The best order of 6 unequal ions in a quartic well

6 classical particles move on the x axis: 2 of kind A (charge q = 1, trap energy 0.25x⁴), 1 of kind B (charge q = 2, trap energy 0.5x⁴), 1 of kind C (charge q = 6, trap energy 1.5x⁴) and 2 of kind D (charge q = 9, trap energy 2.25x⁴). A pair at distance r adds qq′/r. Find the order in the ground state, and enclose its energy E₀.

Bounds, including the cost of other orders, are rounded outwards (lower ones down, upper ones up), and the closest rival's energy down and its slack up. Percentages come from the printed bounds.

In a fixed order each pair energy is convex in x′ − x, so it lies above its tangent at trial positions, a constant force qq′/r². The particles then decouple. With G the net force on one from the others, minimizing qx⁴/4 − Gx gives E ≥ E_trial − Σ [qx⁴/4 − Gx + ¾(G⁴/q)^(1/3)] for that whole order. Take ADBCDA at −2.41, −1.55, −0.59, 0.26, 1.55, 2.42. For each later particle, a row gives the distance, the pair energy and the force on that particle.
A₁ | 0.86, 10.4651, 12.169 | 1.82, 1.0989, 0.604 | 2.67, 2.2472, 0.842 | 3.96, 2.2727, 0.574 | 4.83, 0.207, 0.043
D₂ | 0.96, 18.75, 19.531 | 1.81, 29.8343, 16.483 | 3.1, 26.129, 8.429 | 3.97, 2.267, 0.571
B₃ | 0.85, 14.1176, 16.609 | 2.14, 8.4112, 3.93 | 3.01, 0.6645, 0.221
C₄ | 1.29, 41.8605, 32.45 | 2.16, 2.7778, 1.286
D₅ | 0.87, 10.3448, 11.891
particle | G | qx³ | slack
A₁ | −14.232 | −13.998 | 0.0016
D₂ | −32.845 | −33.515 | 0.0035
B₃ | −0.625 | −0.411 | 0.0099
C₄ | 0.198 | 0.105 | 0.0030
D₅ | 33.492 | 33.515 | 4.0×10⁻⁶
A₆ | 14.012 | 14.172 | 0.00073
The rows' pair energies sum to 16.2909 + 76.9803 + 23.1933 + 44.6383 + 10.3448, and the trap adds 43.0493. The minimum for ADBCDA is therefore in [214.478, 214.497].

trial for ADBCDA | lower | upper | gap/E₀
equal spacing 1 from −2.6, matched to the equilibrium | 157 | 220 | 29%
equilibrium rounded to 0.1 | 201 | 216 | 7.0%
equilibrium rounded to 0.01 | 214.478 | 214.497 | 0.0089%
equilibrium rounded to 0.001 | 214.49406 | 214.49505 | 0.00046%

The closest rival, ADCADB, taken at −2.412, −1.543, −0.245, 0.504, 1.363, 2.299, has the unbalanced forces −0.003, −0.029, −0.017, 0.015, −0.03, 0.028, so it can't go below its energy less its slack, 214.936 − 0.001 = 214.935. Certifying all 90 orders (up to reflection) at their equilibria, in interval arithmetic, took 0.1 s. The table has the lowest 14 and the highest two.
rank | order | spacings | E, at least
1 | ADBCDA | 0.87, 0.96, 0.85, 1.29, 0.87 | 214.49501
2 | ADCADB | 0.87, 1.30, 0.75, 0.86, 0.94 | 214.936
3 | ADBCAD | 0.86, 0.94, 0.83, 0.71, 0.82 | 215.033
4 | ADACDB | 0.87, 0.85, 0.74, 1.32, 0.94 | 215.047
5 | ADACBD | 0.86, 0.83, 0.72, 0.83, 0.93 | 215.082
6 | ADBACD | 0.86, 0.92, 0.45, 0.69, 1.25 | 215.286
7 | ADABCD | 0.86, 0.79, 0.45, 0.82, 1.25 | 215.288
8 | BDACAD | 0.93, 0.85, 0.73, 0.72, 0.82 | 215.431
9 | ADCABD | 0.86, 1.27, 0.69, 0.44, 0.91 | 215.53
10 | ADCBAD | 0.86, 1.27, 0.81, 0.44, 0.78 | 215.54
11 | AADBCD | 0.37, 0.78, 0.97, 0.85, 1.27 | 215.58
12 | BDAACD | 0.93, 0.81, 0.36, 0.70, 1.26 | 215.68
13 | AADCBD | 0.37, 0.78, 1.31, 0.84, 0.94 | 215.90
14 | AADCDB | 0.37, 0.79, 1.34, 1.34, 0.94 | 216.00
89 | BAADDC | 0.41, 0.32, 0.75, 1.58, 1.25 | 220.42
90 | BAACDD | 0.40, 0.31, 0.61, 1.33, 1.47 | 220.69
The first equilibrium's energy is at most 214.49502. So 214.49501 ≤ E₀ ≤ 214.49502, and the ground state is ADBCDA. Any inequivalent order costs at least 0.44 more, about 0.21% of E₀.